Bose–Hubbard model on the hyperkagome lattice at fixed chemical potential: moment bootstrap

Each site of the infinite hyperkagome lattice (corner-sharing triangles in three dimensions) holds any number of bosons, n = b†b. A site has 4 neighbours.
H = −Σ_⟨ij⟩ (b_i†b_j + h.c.) + 4 Σ n_i(n_i − 1) − 2 Σ n_i.
Bound e, the lowest energy per site over all particle numbers.

Bounds and proved ranges are rounded outwards (lower ends down, upper ends up). Gaps come from the rounded bounds.

For a first lower bound, dropping (b_i − b_j)†(b_i − b_j) ≥ 0 from every bond leaves 4n(n − 1) − 6n on each site. For n = 0, 1, 2, … this convex function starts 0, −6, −4, 6, so e ≥ −6.

Trial states give the upper bounds −3.521 from a mean-field product with ⟨n⟩ = 1.05 and |⟨b⟩| = 0.91; −3.579 from a product of clusters of 3 sites.

The bootstrap works with the moments of a large periodic lattice's ground state, which stays a ground state when averaged over the space group, complex conjugation and the global phase. Let 1 be a neighbour of site 0, and average over the choices. Then
e = −2⟨n⟩ + 4⟨b†²b²⟩ − 4⟨b₀†b₁⟩.
Minimizing this under constraints that the ground state obeys gives a lower bound. For any operators O, the matrix ⟨O†O′⟩ is positive (positivity), and ⟨[H, O]⟩ = 0 (stationarity). As no O can lower the energy, the matrix G(O, O′) = ½⟨O†[H, O′] + O′†[H, O]⟩ is positive too (stability). For example,
G(b, b) = 2⟨n⟩ − 8⟨b†²b²⟩ + 4⟨b₀†b₁⟩
G(b†, b†) = −2 + 14⟨n⟩ + 8⟨b†²b²⟩ − 4⟨b₀†b₁⟩
G(n, n) = 4⟨b₀†b₁⟩
G(b², b²) = −4⟨b†²b²⟩ − 16⟨b†³b³⟩ + 8⟨b₀†²b₀b₁⟩
G(b†b², b†b²) = −6⟨b†²b²⟩ − 22⟨b†³b³⟩ − 8⟨b†⁴b⁴⟩ + 8⟨b₀†²b₀b₁⟩ + 4⟨b₀†³b₀²b₁⟩
G(b†², b†²) = 8 + 112⟨n⟩ + 100⟨b†²b²⟩ + 16⟨b†³b³⟩ − 16⟨b₀†b₁⟩ − 8⟨b₀†²b₀b₁⟩
G(b, b†b²) = −6⟨b†²b²⟩ − 8⟨b†³b³⟩ + 4⟨b₀†²b₀b₁⟩

The first rung is positivity for the operators 1, b₀², b₀³, and b, b† and n on site 0 and its 4 neighbours. Later rungs add stationarity and stability, which grow with the moments in use, and these groups of operators with their adjoints (not counting any that the first rung has):
hops (8 operators): b_i†b_j, n_j on bonds at site 0
far (48 operators): b within three steps
two-step (28 operators): b_i†b_k for two-step paths that contain site 0, other than the hops
cubics (42 operators): b_i, n_i b_i, n_i b_j, b_i†b_j² on the hops' bonds
pairs (17 operators): b_i², b_i b_j there
quartics (25 operators): b_i†²b_i², b_i†²b_i b_j, n_i n_j there
integers: ⟨O†(n₀ − m)(n₀ − m − 1)O′⟩ is positive, for m = 0…3 and O of degree 2 or less
Each dual certificate is checked in interval arithmetic. Its residual is controlled by a priori bounds ⟨b†ᵏbᵏ⟩ ≤ 1.8, 1.4, 1.1, 0.96, … for k = 1, 2, …, which follow from G(bᵏ, bᵏ) ≥ 0.

Each row keeps the earlier constraints. Where there was a choice, the first column shows the gap that each candidate would leave, and the best was taken. Gaps to −3.579 are relative to the size of the best trial state's hopping energy, which is 3.36.
gap if added | added | moments | largest matrix | e ≥ | gap | seconds (other candidates excluded)
– | first rung | 9 | 6 | −6.251 | 80% | 0.02
– | stationarity and stability | 15 | 6 | −6.251 | 80% | 0.02
hops 18%, far 80%, two-step 29%, cubics 18%, pairs 80%, quartics 61%, integers 72% | hops | 58 | 14 | −4.187 | 18% | 0.03
far 18%, two-step 15%, cubics 12%, pairs 14%, quartics 11%, integers 18% | quartics | 154 | 39 | −3.945 | 11% | 0.1
far 11%, two-step 8.2%, cubics 9.9%, pairs 11%, integers 11% | two-step | 370 | 67 | −3.855 | 8.2% | 0.4
far 8.2%, cubics 7.0%, pairs 7.8%, integers 8.0% | cubics | 511 | 67 | −3.813 | 7.0% | 0.6
far 5.7%, pairs 6.9%, integers 6.9% | far | 1022 | 67 | −3.771 | 5.7% | 3
pairs 5.7%, integers 5.6% | integers | 1035 | 67 | −3.768 | 5.6% | 4
– | pairs | 1035 | 67 | −3.768 | 5.6% | 4
The last rung has 125 stationarity equations. Its gap is 12%* without quartics, 10% without stability, 7.7% without cubics, 7.4% without hops, 7.0% without two-step, 6.9% without far, 5.7% without stationarity, 5.7% without integers and still 5.6% without pairs. An asterisk means that the solver stalled short of the optimum, and the entry is the best that was certified with those constraints or some of them.

Some optimal moments of the first and last rungs follow. They are uncertified, and quantities at an optimum use their unrounded values. Extremizing a moment on the last rung, with the energy held below the best trial state's, proves a range for it. A dash marks a first-rung moment that isn't in e, or a range that wasn't calculated.
moment | first rung | last rung | proved range
⟨n⟩ | 1.25 | 1.07 | 0.95 to 1.17
⟨b†²b²⟩ | 0.31 | 0.45 | 0.28 to 0.58
⟨b₀†b₁⟩ | 1.25 | 0.86 | 0.69 to 0.94
⟨n₀n₁⟩ | – | 1.079 | –
⟨b†³b³⟩ | – | 0.075 | –
At the last optimum, G(b, b†b²)² ≤ G(b, b) G(b†b², b†b²) reads 0.854² ≤ 1.95 × 1.16. The bounds leave open whether the density is exactly 1. Maximizing e under the same constraints, with no trial state, gives e ≤ −1.937. In all, −3.768 ≤ e ≤ −3.579. Fitted to the last rung's moments, the operator A ≈ b₀ + 1.13n₀b₀ − 0.38 Σ_j b_j + 0.033n₀ Σ_j b_j − 0.14 Σ_j n_j b_j has ⟨A†A⟩ = 0.0023 before rounding, against 1.1 for its first term alone, so its square is a nearly tight constraint.

With stationarity, stability, hops, quartics and two-step added, at other chemical potentials:
coefficient of Σ n | e ≥ | trial state's e | ⟨n⟩
2 | −0.62 | −0.48 | 0.28 to 0.64
0 | −1.99 | −1.73 | 0.55 to 0.96
−4 | −6.25 | −5.94 | 1.06 to 1.48
−6 | −9.18 | −8.83 | 1.33 to 1.75